Handy–Bessis bounds for the potential 3/r⁸ − 6/r⁵ + r³ + 0.5r⁴ (two dimensions, ℓ = 0)

A particle in two dimensions has H = p² + V(r), with V = 3/r⁸ − 6/r⁵ + r³ + 0.5r⁴ and ħ = 2m = 1. Its angular momentum is ℓ = 0. Bound the lowest level of this sector, E₀.

Bounds, including derived ones, are rounded outwards (lower ones down, upper ones up). Widths come from the printed numbers.

The reduced radial function u obeys −u″ + Uu = Eu, with U = 3r⁻⁸ − 6r⁻⁵ − 0.25r⁻² + r³ + 0.5r⁴, and vanishes at the origin faster than any power. The lowest state has no node, so μₜ = ∫rᵗu dr are the moments of a positive measure. For a test function h, (H − E)h = R with
  R = −h″ + (0.5r⁴ + r³ − 0.25r⁻² − 6r⁻⁵ + 3r⁻⁸ − E)h.
At E = E₀, ∫Ru dr = 0. Taking h = rᵗ for any integer t gives
  0.5μₜ₊₄ + μₜ₊₃ − Eμₜ − 0.25(2t − 1)²μₜ₋₂ − 6μₜ₋₅ + 3μₜ₋₈ = 0
With μ₀ = 1, in terms of E, μ₁, μ₋₁, μ₂, μ₋₂, μ₃, μ₋₃, μ₄, μ₋₄, μ₅, μ₋₅ and μ₋₆,
  μ₋₈ = (4E + μ₋₂ − 4μ₃ − 2μ₄ + 24μ₋₅)/12
  μ₋₉ = (4Eμ₋₁ − 4μ₂ − 2μ₃ + 9μ₋₃ + 24μ₋₆)/12
  μ₋₇ = (4Eμ₁ + μ₋₁ − 4μ₄ + 24μ₋₄ − 2μ₅)/12
  μ₋₁₀ = (−4μ₁ + 8Eμ₁ + 2μ₋₁ − 2μ₂ + 4Eμ₋₂ − 8μ₄ + 73μ₋₄ − 4μ₅)/12

Their Hankel matrix must be positive, also when weighted by r. Where that fails, some h has R > 0, which the integral above forbids at E₀. At E = 3,
  h = r³ − 5r² + 8.3r − 4.78 + 0.9r⁻¹
  h″ = 6r − 10 + 1.8r⁻³
  R = 0.5r⁷ − 1.5r⁶ − 0.85r⁵ + 5.91r⁴ − 7.33r³ + 15.9r² − 31.15r + 25.59 − 4.775r⁻¹ − 4.805r⁻² + 27.975r⁻³ − 49.8r⁻⁴ + 31.68r⁻⁵ − 20.4r⁻⁶ + 24.9r⁻⁷ − 14.34r⁻⁸ + 2.7r⁻⁹
R is positive for r > 0, with minimum 0.10 at r ≈ 0.926. As h > 0 too, the local energy E + R/h exceeds E, and E₀ > 3 (Barta).
At E = 6.1,
  h = r⁵ − 11.4r⁴ + 52.7r³ − 125r² + 159.3r − 106.311 + 36.37r⁻¹ − 5.95r⁻² + 0.4r⁻³
  h″ = 20r³ − 136.8r² + 316.2r − 250 + 72.74r⁻³ − 35.7r⁻⁴ + 4.8r⁻⁵
  R = 0.5r⁹ − 4.7r⁸ + 14.95r⁷ − 9.8r⁶ − 51.45r⁵ + 175.6845r⁴ − 429.846r³ + 935.545r² − 1306.855r + 924.1471 − 193.282r⁻¹ − 253.32725r⁻² + 668.7275r⁻³ − 952.8125r⁻⁴ + 791.066r⁻⁵ − 593.22r⁻⁶ + 513.6r⁻⁷ − 321.333r⁻⁸ + 109.11r⁻⁹ − 17.85r⁻¹⁰ + 1.2r⁻¹¹
R is positive for r > 0, with minimum 0.0078 at r ≈ 1.38. Also h > 0, so E₀ > 6.1.
At E = 7.3,
  h = r⁴ − 8r³ + 24.6r² − 35.8r + 25.01 − 8.15r⁻¹ + r⁻²
  h″ = 12r² − 48r + 49.2 − 16.3r⁻³ + 6r⁻⁴
  R = 0.5r⁸ − 3r⁷ + 4.3r⁶ + 6.7r⁵ − 30.595r⁴ + 79.335r³ − 199.48r² + 312.34r − 237.923 + 62.445r⁻¹ + 34.4475r⁻² − 129.2625r⁻³ + 211.55r⁻⁴ − 174.06r⁻⁵ + 122.7r⁻⁶ − 113.4r⁻⁷ + 75.03r⁻⁸ − 24.45r⁻⁹ + 3r⁻¹⁰
R is positive for r > 0, with minimum 0.018 at r ≈ 1.42. Here h changes sign at r ≈ 0.570 and 2.04. Kept only where h < 0, so that hR < 0, the test function is a trial state of energy below E, so E₀ < 7.3.
At E = 6.6,
  h = r⁵ + 1000r⁴ − 7300r³ + 17500r² − 9724r − 19210 + 27642r⁻¹ − 12680r⁻² + 2000r⁻³
  h″ = 20r³ + 12000r² − 43800r + 35000 + 55284r⁻³ − 76080r⁻⁴ + 24000r⁻⁵
  R = 0.5r⁹ + 501r⁸ − 2650r⁷ + 1450r⁶ + 12631.4r⁵ − 25929r⁴ + 42770.75r³ − 106448r² + 98123.4r + 89405 − 186006.2r⁻¹ + 132290.5r⁻² − 180391.5r⁻³ + 140594r⁻⁴ + 68860r⁻⁵ − 113352r⁻⁶ + 46908r⁻⁷ − 69630r⁻⁸ + 82926r⁻⁹ − 38040r⁻¹⁰ + 6000r⁻¹¹
R is positive for r > 0, with minimum 8.3 at r ≈ 1.54. Here h changes sign at r ≈ 0.520 and 2.26, so E₀ < 6.6.
The table has the best bounds found as more moments are used, each with an exactly checked h. Diagonalization guides the search for E. The interval's width is relative to the first excitation energy in this sector, E₁ − E₀ ≈ 12.2.

moments | matrix size | E₀ | width | seconds
r⁻⁷ to r⁵ | 7 | ≥ −2.5 | — | 0.05
r⁻⁸ to r⁶ | 8 | ≥ −2.5 | — | 0.07
r⁻⁹ to r⁷ | 9 | ≥ 4.2 | — | 0.08
r⁻¹¹ to r⁹ | 11 | [6.15, 6.57] | 0.034 | 0.1
r⁻¹³ to r¹¹ | 13 | [6.32, 6.413] | 0.0076 | 0.2
r⁻¹⁵ to r¹³ | 15 | [6.3806, 6.3854] | 3.9×10⁻⁴ | 0.3
r⁻¹⁷ to r¹⁵ | 17 | [6.38205, 6.38255] | 4.1×10⁻⁵ | 0.4
r⁻²¹ to r¹⁹ | 21 | [6.3823634, 6.3823671] | 3.0×10⁻⁷ | 0.8

With moments from r⁻¹¹ to r⁹: without the matrix weighted by r, only E₀ ≥ −0.3 is found.

Let E* be the lowest level for ℓ = 1. With test functions h,
  R = −h″ + (0.5r⁴ + r³ + 0.75r⁻² − 6r⁻⁵ + 3r⁻⁸ − E)h
  0.5μₜ₊₄ + μₜ₊₃ − Eμₜ − 0.25(2t + 1)(2t − 3)μₜ₋₂ − 6μₜ₋₅ + 3μₜ₋₈ = 0
  μ₋₈ = (4E − 3μ₋₂ − 4μ₃ − 2μ₄ + 24μ₋₅)/12
  μ₋₉ = (4Eμ₋₁ − 4μ₂ − 2μ₃ + 5μ₋₃ + 24μ₋₆)/12
  μ₋₇ = (4Eμ₁ − 3μ₋₁ − 4μ₄ + 24μ₋₄ − 2μ₅)/12
At E = 4,
  h = r³ − 5r² + 8.3r − 4.78 + 0.9r⁻¹
  h″ = 6r − 10 + 1.8r⁻³
  R = 0.5r⁷ − 1.5r⁶ − 0.85r⁵ + 5.91r⁴ − 8.33r³ + 20.9r² − 38.45r + 25.37 + 2.625r⁻¹ − 9.585r⁻² + 28.875r⁻³ − 49.8r⁻⁴ + 31.68r⁻⁵ − 20.4r⁻⁶ + 24.9r⁻⁷ − 14.34r⁻⁸ + 2.7r⁻⁹
R is positive for r > 0, with minimum 0.16 at r ≈ 0.946. Also h > 0, so E* > 4.
At E = 7.8,
  h = r⁴ − 8r³ + 24.7r² − 36.3r + 25.81 − 8.64r⁻¹ + 1.1r⁻²
  h″ = 12r² − 48r + 49.4 − 17.28r⁻³ + 6.6r⁻⁴
  R = 0.5r⁸ − 3r⁷ + 4.35r⁶ + 6.55r⁵ − 31.195r⁴ + 83.89r³ − 212r² + 326.24r − 232.193 + 34.167r⁻¹ + 58.7775r⁻² − 137.4r⁻³ + 215.025r⁻⁴ − 178.86r⁻⁵ + 125.94r⁻⁶ − 115.5r⁻⁷ + 77.43r⁻⁸ − 25.92r⁻⁹ + 3.3r⁻¹⁰
R is positive for r > 0, with minimum 0.025 at r ≈ 2.15. Here h changes sign at r ≈ 0.561 and 2.09, so E* < 7.8.
Moments from r⁻²¹ to r¹⁹ put E* in [7.1441862, 7.1441898], and E* − E₀ in [0.7618191, 0.7618264].